A particle in a polyiamond of 39 triangles

·· ·· ·· ▲A ·· ·· ·· ·· ·· ▲B
·· ▼C ▲D ▼E ▲F ▼G ▲H ▼I ▲J ▼K
▼L ▲M ▼N ▲O ▼P ▲Q ▼R ▲S ·· ··
▲T ▼U ▲V ▼W ▲X ▼Y ▲Z ▼a ▲b ··
▼c ▲d ▼e ▲f ▼g ·· ▼h ▲i ▼j ··
·· ▼k ▲l ▼m ·· ·· ·· ·· ·· ··

These equilateral triangles of side 1 are joined along their common edges. Bound the lowest eigenvalue λ₁ of the continuum −∇² with hard walls. Is the uncorrected Crouzeix–Raviart level a lower bound?

Bounds are rounded outwards (lower ones down, upper ones up), and the tabulated levels μ are rounded down. Gaps and percentages come from the printed numbers.

The area is 39√3/4, so Faber–Krahn gives λ₁ ≥ 1.075. Along the three lattice directions, chord lengths ℓ are at most (5, 5, 5) in F and Y; (5, 5, 4) in E, G, H, P, Q, V, W and X; (5, 4, 4) in D, O, R and U. Each chord costs at least π²/ℓ², |∇ψ|² is 2/3 of the three squared derivatives' sum, and no triangle, listed or not, has a smaller Σ1/ℓ² than the first, so λ₁ ≥ (2π²/3)(1/25 + 1/25 + 1/25) ≥ 0.7895.

Crouzeix–Raviart functions are linear on each triangle and match only at edge midpoints. Their lowest level μ obeys μu = 16u − 4s, where s sums u over the other edges of an edge's two triangles. By Collatz–Wielandt, the largest s/u for any positive u on the 47 inner edges bounds μ from below:

edge | u | s | s/u ≤
AE | 23 | 39 + 43 = 82 | 3.566
BK | 1 | 2 | 2.000
CD | 25 | 39 + 51 = 90 | 3.600
DE | 39 | 23 + 25 + 51 + 43 = 142 | 3.642
DN | 51 | 25 + 39 + 53 + 70 = 187 | 3.667
EF | 43 | 23 + 39 + 35 + 61 = 158 | 3.675
FG | 35 | 43 + 61 + 24 = 128 | 3.658
FP | 61 | 43 + 35 + 76 + 70 = 224 | 3.673
GH | 24 | 35 + 18 + 35 = 88 | 3.667
HI | 18 | 24 + 35 + 6 = 65 | 3.612
HR | 35 | 24 + 18 + 55 + 31 = 128 | 3.658
IJ | 6 | 18 + 2 = 20 | 3.334
JK | 2 | 1 + 6 = 7 | 3.500
LM | 27 | 53 + 45 = 98 | 3.630
MN | 53 | 51 + 27 + 45 + 70 = 193 | 3.642
MU | 45 | 27 + 53 + 31 + 54 = 165 | 3.667
NO | 70 | 51 + 53 + 76 + 77 = 257 | 3.672
OP | 76 | 61 + 70 + 77 + 70 = 278 | 3.658
OW | 77 | 70 + 76 + 69 + 68 = 283 | 3.676
PQ | 70 | 61 + 76 + 55 + 64 = 256 | 3.658
QR | 55 | 35 + 70 + 64 + 31 = 200 | 3.637
QY | 64 | 70 + 55 + 61 + 49 = 235 | 3.672
RS | 31 | 35 + 55 + 21 = 111 | 3.581
Sa | 21 | 31 + 30 + 16 = 77 | 3.667
TU | 31 | 45 + 14 + 54 = 113 | 3.646
Tc | 14 | 31 + 18 = 49 | 3.500
UV | 54 | 45 + 31 + 69 + 53 = 198 | 3.667
VW | 69 | 77 + 54 + 53 + 68 = 252 | 3.653
Ve | 53 | 54 + 69 + 34 + 37 = 194 | 3.661
WX | 68 | 77 + 69 + 61 + 43 = 250 | 3.677
XY | 61 | 64 + 68 + 43 + 49 = 224 | 3.673
Xg | 43 | 68 + 61 + 28 = 157 | 3.652
YZ | 49 | 64 + 61 + 30 + 24 = 179 | 3.654
Za | 30 | 21 + 49 + 24 + 16 = 110 | 3.667
Zh | 24 | 49 + 30 + 8 = 87 | 3.625
ab | 16 | 21 + 30 + 6 = 57 | 3.563
bj | 6 | 16 + 4 = 20 | 3.334
cd | 18 | 14 + 34 + 17 = 65 | 3.612
de | 34 | 53 + 18 + 17 + 37 = 125 | 3.677
dk | 17 | 18 + 34 + 7 = 59 | 3.471
ef | 37 | 53 + 34 + 28 + 20 = 135 | 3.649
fg | 28 | 43 + 37 + 20 = 100 | 3.572
fm | 20 | 37 + 28 + 8 = 73 | 3.650
hi | 8 | 24 + 4 = 28 | 3.500
ij | 4 | 6 + 8 = 14 | 3.500
kl | 7 | 17 + 8 = 25 | 3.572
lm | 8 | 20 + 7 = 27 | 3.375

So μ ≥ 16 − 4×125/34 = 22/17, from WX and de. Liu's bound 1/λ₁ ≤ 1/μ + (0.1893h)² allows for what such functions miss on triangles of side h. With h = 1 it gives λ₁ ≥ 1.236. From above, take a continuous piecewise linear ψ with these values on the lattice with h = 1/2, where dots lie on the wall:

                 ·                       ·
               ·   ·                   ·   ·
     ·   ·   ·   3   ·   ·   ·   ·   ·   0   ·
       ·   3   7   9   8   6   2   0   0   ·
 ·   ·   ·  10  14  15  12   7   ·   ·   ·
   ·   4  11  17  19  17  13   7   ·
     ·  10  17  20  19  15  10   5   ·
   ·   7  14  18  18  13   9   6   3   ·
 ·   4  10  15  15  10   ·   4   3   1   ·
   ·   5  10  11   8   ·   ·   1   1   ·
     ·   5   7   5   ·       ·   ·   ·
       ·   3   3   ·
         ·   ·   ·

With Σψ² = 6069 and Σψψ′ = 16285 over neighbouring pairs, λ₁ ≤ 32(18207 − 16285)/(18207 + 16285) ≤ 1.784. On finer meshes, the same two methods give:

h | edges | μ | lower | upper | gap/upper | time
1/2 | 211 | 1.530 | 1.509 | 1.773 | 15% | 20 ms
1/4 | 890 | 1.59197 | 1.5863 | 1.6832 | 5.8% | 30 ms
1/8 | 3652 | 1.6165 | 1.6150 | 1.6525 | 2.3% | 90 ms
1/16 | 14792 | 1.6265 | 1.6261 | 1.6411 | 0.91% | 0.9 s (also bounding λ₂ to λ₅)

Given λ₂ ≥ 3.11 from the last mesh, Lehmann–Goerisch with 3477 quartic functions narrows this to 1.633521 ≤ λ₁ ≤ 1.633593.

At h = 1, μ ≈ 1.373. With λ₁ ≈ 1.6336, and from h = 1 to 1/16, μ/λ₁ − 1 is −16%, −6.3%, −2.5%, −1.0% and −0.43%. So μ isn't seen to exceed λ₁ on these meshes, though only Liu's term guarantees a bound. That term accounts for 17% of the slack at h = 1/2 and 5.3% at 1/16.